Pairing of 55 active electrons in levels of a periodic 6×6 tight-binding lattice: quasi-spin bounds

Above two frozen levels, the model keeps six levels at ε = 0, 1, 2, 3, 4, 5 (in model units), with room for 4, 4, 10, 4, 4, 4 time-reversed pairs. Of the 55 electrons, one in level 6 stays unpaired (seniority 1), and its fixed energy 5 is left out. With p_j pairs in level j, and S₊ = Σ S_j₊ creating a pair in any state,
H = 2 p₂ + 4 p₃ + 6 p₄ + 8 p₅ + 10 p₆ − G S₊S₋, G = 0.5.
Bound the lowest energy E in this sector.

Bounds are rounded outwards (lower ones down, upper ones up), and the terms that go into them to the safe side. Gaps come from the printed numbers, unless stated otherwise.

Blocking leaves Ω = 4, 4, 10, 4, 4, 3 places for 27 pairs. The levels are quasi-spins 2, 2, 5, 2, 2, 3/2, with S_j₊S_j₋ = p_j(Ω_j − p_j + 1). The Fermi sea p = (4, 4, 10, 4, 4, 1) gives E ≤ 114 − 0.5·(4·1 + 4·1 + 10·1 + 4·1 + 4·1 + 1·3) = 99.5. The total quasi-spin is ≤ 29/2, so its Casimir gives S₊S₋ ≤ 27·3 = 81 and E ≥ 114 − 0.5·81 = 73.5. The state φ that attains 81 fills each level to 27/29, and has energy (27/29)·134 − 40.5 ≤ 84.26.

Schur complement. The state φ draws 27 of 29 places without replacement, so its energy variance is (27·2/28)·[876/29 − (134/29)²] ≤ 17.08. Orthogonal to φ the quasi-spin is ≤ 27/2, so S₊S₋ ≤ 26·2 and H ≥ 114 − 0.5·52 = 88. With φ's energy rounded down, the lower root of (84.258 − E)(88 − E) = 17.08 gives E ≥ 81.59.

Cauchy–Schwarz. Here the hole ordering S₊S₋ = S₋S₊ + 25 does better. With weights w = 0.1012, 0.1126, 0.3173, 0.1453, 0.17, 0.1536 of sum 1, S₋S₊ ≤ Σ S_j₋S_j₊/w_j, so H ≥ Σ f_j(p_j) − 12.5 with convex f_j:
f₁ = −(0.5/0.1012)(p + 1)(4 − p), increments −9.88, 0, 9.88, 19.76
f₂ = 2 p − (0.5/0.1126)(p + 1)(4 − p), increments −6.88, 2.00, 10.88, 19.76
f₃ = 4 p − (0.5/0.3173)(p + 1)(10 − p), increments −8.61, −5.45, −2.30, 0.85, …, 19.76
f₄ = 6 p − (0.5/0.1453)(p + 1)(4 − p), increments −0.88, 6.00, 12.88, 19.76
f₅ = 8 p − (0.5/0.17)(p + 1)(4 − p), increments 2.12, 8.00, 13.88, 19.76
f₆ = 10 p − (0.5/0.1536)(p + 1)(3 − p), increments 6.74, 13.26, 19.77
The 27 smallest increments end at 19.76 (next: 19.76) and give p = (4, 4, 10, 4, 3, 2), so E ≥ 0 + 8 + 40 + 24 + 12.235 + 10.234 − 12.5 ≥ 81.96.

Two-level pieces. Write H as a sum of five pieces, each with one step of the spectrum and a share of G, so that E is at least the sum of their minima. With q pairs above level k, a piece is tridiagonal in q, for two quasi-spins that Perron–Frobenius makes maximal.
k | piece | quasi-spins | q | lowest ≥
1 | 2 q − 0.035 S₊S₋ | 2, 25/2 | 23 to 25 | 43.358
2 | 2 q − 0.075 S₊S₋ | 4, 21/2 | 19 to 21 | 32.552
3 | 2 q − 0.13 S₊S₋ | 9, 11/2 | 9 to 11 | 9.441
4 | 2 q − 0.14 S₊S₋ | 11, 7/2 | 5 to 7 | 1.265
5 | 2 q − 0.12 S₊S₋ | 13, 3/2 | 1 to 3 | −4.461
Piece 1 has diagonal (43.445, 46.11, 48.915) and off-diagonal −0.035·(√192, √150). Shifted by −43.358, its pivots are 0.0870, 0.0486, 1.8 > 0.
Piece 2 has diagonal (33.125, 35.95, 39.075) and off-diagonal −0.075·(√320, √294). Shifted by −32.552, its pivots are 0.573, 0.257, 0.079 > 0.
Piece 3 has diagonal (12.15, 12.98, 14.33) and off-diagonal −0.13·(√360, √374). Shifted by −9.441, its pivots are 2.71, 1.29, 0.0013 > 0.
Summing all five, E ≥ 82.15.

Barta. No off-diagonal element of H is positive, so E is at least the least local energy Hψ/ψ of any ψ > 0. With the amplitude Π x_j^p_j on each placement of the 27 pairs, Hψ/ψ = Σ 2ε_j p_j − G[27 + (Σ p_j/x_j)(Σ (Ω_j − p_j) x_j)]. For x = 1, 0.8988, 0.7976, 0.6964, 0.5952, 0.494, the five lowest of the 21 fillings p and the highest are
(4, 4, 10, 4, 4, 1): 114 − 0.5·(27 + 35.4766·0.988) ≥ 82.974
(4, 4, 10, 4, 2, 3): 118 − 0.5·(27 + 36.165·1.1904) ≥ 82.974
(4, 4, 10, 2, 4, 3): 122 − 0.5·(27 + 36.6533·1.3928) ≥ 82.974
(4, 4, 8, 4, 4, 3): 126 − 0.5·(27 + 37.0176·1.5952) ≥ 82.974
(4, 2, 10, 4, 4, 3): 130 − 0.5·(27 + 37.3·1.7976) ≥ 82.974
(3, 4, 10, 4, 4, 2): 124 − 0.5·(27 + 36.5009·1.494) ≥ 83.233
So E ≥ 82.974.

The projected BCS state (S₁₊ + 0.9 S₂₊ + 0.79 S₃₊ + 0.69 S₄₊ + 0.59 S₅₊ + 0.49 S₆₊)²⁷|blocked⟩/27! has a squared norm of about 6.35×10⁻⁵, the t²⁷ coefficient of (1 + t)⁴ (1 + 0.81 t)⁴ (1 + 0.6241 t)¹⁰ (1 + 0.4761 t)⁴ (1 + 0.3481 t)⁴ (1 + 0.2401 t)³. It has ⟨p⟩ ≈ 3.86, 3.82, 9.43, 3.71, 3.60, 2.58 and, from unrounded values, Σ 2ε_j⟨p_j⟩ ≤ 122.21408 and ⟨S₊S₋⟩ ≥ 78.37119, so E ≤ 122.21408 − 0.5·78.37119 ≤ 83.0285. Barta's least and greatest local energies Hψ/ψ for a converged ψ > 0 (21 components, 20 ms) give 83.0280 ≤ E ≤ 83.0281, with ⟨p⟩ ≈ 3.86, 3.82, 9.43, 3.71, 3.60, 2.58. That upper bound is a gain of 16.4719 on the sea, of which this projected state misses 0.0024%.

The column G = 0.5 gives the gap from each lower bound above to 83.0281, as a share of that gain. The other two use their own gains, and retuned, unrounded bounds.
method | G = 0.125 | G = 0.5 | G = 2 | time
Casimir | 711% | 58% | 11% | <1 ms
Schur | 495% | 8.7% | 0.065% | <1 ms
Cauchy–Schwarz | 8.2% | 6.5% | 4.3% | 50 ms
two-level pieces | 106% | 5.3% | 0.26% | 0.1 s
Barta | 20% | 0.33% | 0.012% | 20 ms